A strict-correlation bound on the ground state of three electrons hopping on 6 sites of a square lattice

A finite lattice model has three spin-½ electrons, at most two per site. The sites are A (1,0), B (0,1), C (1,1), D (1,2), E (2,2), F (1,3):

    A
  B C
    D E
    F

The softened Coulomb pair energy 200/√(r² + 1) is rounded to w = 141, 115, 89, 82, 63 at squared distances r² = 1, 2, 4, 5, 9. A pair on one site has w = 200. A neutralizing background, −(1/2)Σ_j w_ij, gives the rounded site energies v = A −345, B −368, C −414, D −414, E −368, F −345. With n_i counting the particles on site i, the Hamiltonian is Ĥ = T + Σ v_i n_i + W, where W is the total repulsion and T hops with amplitude −t = −30 along the bonds AC, BC, CD, DE, DF. E₀ is its lowest eigenvalue.

Bounds are rounded outwards (lower ones down, upper ones up). Gaps come from the printed numbers.

The pair energies are
    A   B   C   D   E   F
A 200 115 141  89  82  63
B     200 141 115  82  82
C         200 141 115  89
D             200 141 141
E                 200 115
F                     200

Upper bounds. Without hopping, a best configuration (list of occupied sites) is ADE, with repulsion 89 + 82 + 141 = 312 and site energy −1127, so E₀ ≤ −815. A trial vector from diagonalizing 90 states of least |S_z| gives E₀ ≤ −939.56, with ⟨n⟩ = A 0.40, B 0.33, C 0.77, D 0.77, E 0.33, F 0.40. Gaps are relative to the 124.56 that hopping gains.

Lower bounds. For any potential u, Ĥ = (T + Σ (v_i + u_i) n_i) + (W − Σ u_i n_i). The first part describes free fermions, and is at least the sum of its lowest filled levels, which are rounded down here. The second is classical, and is at least its minimum over the 50 configurations.
1. Take u = 0. The filled levels sum to −2·461.38 − 415.64 = −1338.40. The classical minimum is 260, at ABF (tied with AEF). So E₀ ≥ −1078.40 (gap 111%).
2. Take u = −v, which leaves bare hopping. The filled levels sum to −2·60.00 − 30.00 = −150.00. The classical minimum is 312 − 1127 = −815, at ADE (tied with BCF). So E₀ ≥ −965.00 (gap 20%).
3. Take the mean field of the trial occupations, Σ_{j≠i} w_ij ⟨n_j⟩ + 100⟨n_i⟩, rounded and shifted: u = (0, 29, 55, 55, 29, 0). The filled levels sum to −2·414.04 − 378.57 = −1206.65. The classical minimum is 279 − 58 = 221, at ABE (tied with BEF). So E₀ ≥ −985.65 (gap 37%).
4. Maximize over u, which is Kohn–Sham theory with the strictly correlated functional, and round: u = (0, 26, 85, 85, 26, 0). The filled levels sum to −2·394.40 − 369.23 = −1158.03. The classical minimum is 371 − 170 = 201, at ACD (tied with ADE, BCD, BCE, BCF, BDE, CDE and CDF). So E₀ ≥ −957.03 (gap 14%).

Before u is rounded, mixtures of the free ground states and of the classical minima share one density, A 0.42, B 0.36, C 0.72, D 0.72, E 0.36, F 0.42 (uncertified). The determinant of the filled levels is itself a trial state, with energy at most −932.3. The gap of 17.47 has two sources: the trial vector lies 4.16 above step 4's sum of levels and 13.31 above its classical minimum. Eight of the vector's likeliest configurations are
configuration | repulsion W | Σu | W − Σu above its minimum | probability
ACD | 141 + 89 + 141 = 371 | 170 | 0 | 0.071
CDF | 141 + 89 + 141 = 371 | 170 | 0 | 0.071
BCD | 141 + 115 + 141 = 397 | 196 | 0 | 0.060
CDE | 141 + 115 + 141 = 397 | 196 | 0 | 0.060
ADD | 89 + 89 + 200 = 378 | 170 | 7 | 0.055
CCF | 200 + 89 + 89 = 378 | 170 | 7 | 0.055
ACF | 141 + 63 + 89 = 293 | 85 | 7 | 0.052
ADF | 89 + 63 + 141 = 293 | 85 | 7 | 0.052

Changing the hopping, with u optimized anew and each gap relative to that hopping's gain:
t | E₀ ≥, with u = 0 | E₀ ≥, best u | E₀ ≤ | gap
3 | −986.0 | −828.53 | −818.62 | 274%
8 | −996.5 | −851.08 | −837.24 | 62%
30 | −1078.4 | −957.03 | −939.56 | 14%
80 | −1315.3 | −1205.96 | −1186.33 | 5.3%
300 | −2408.2 | −2305.50 | −2284.48 | 1.4%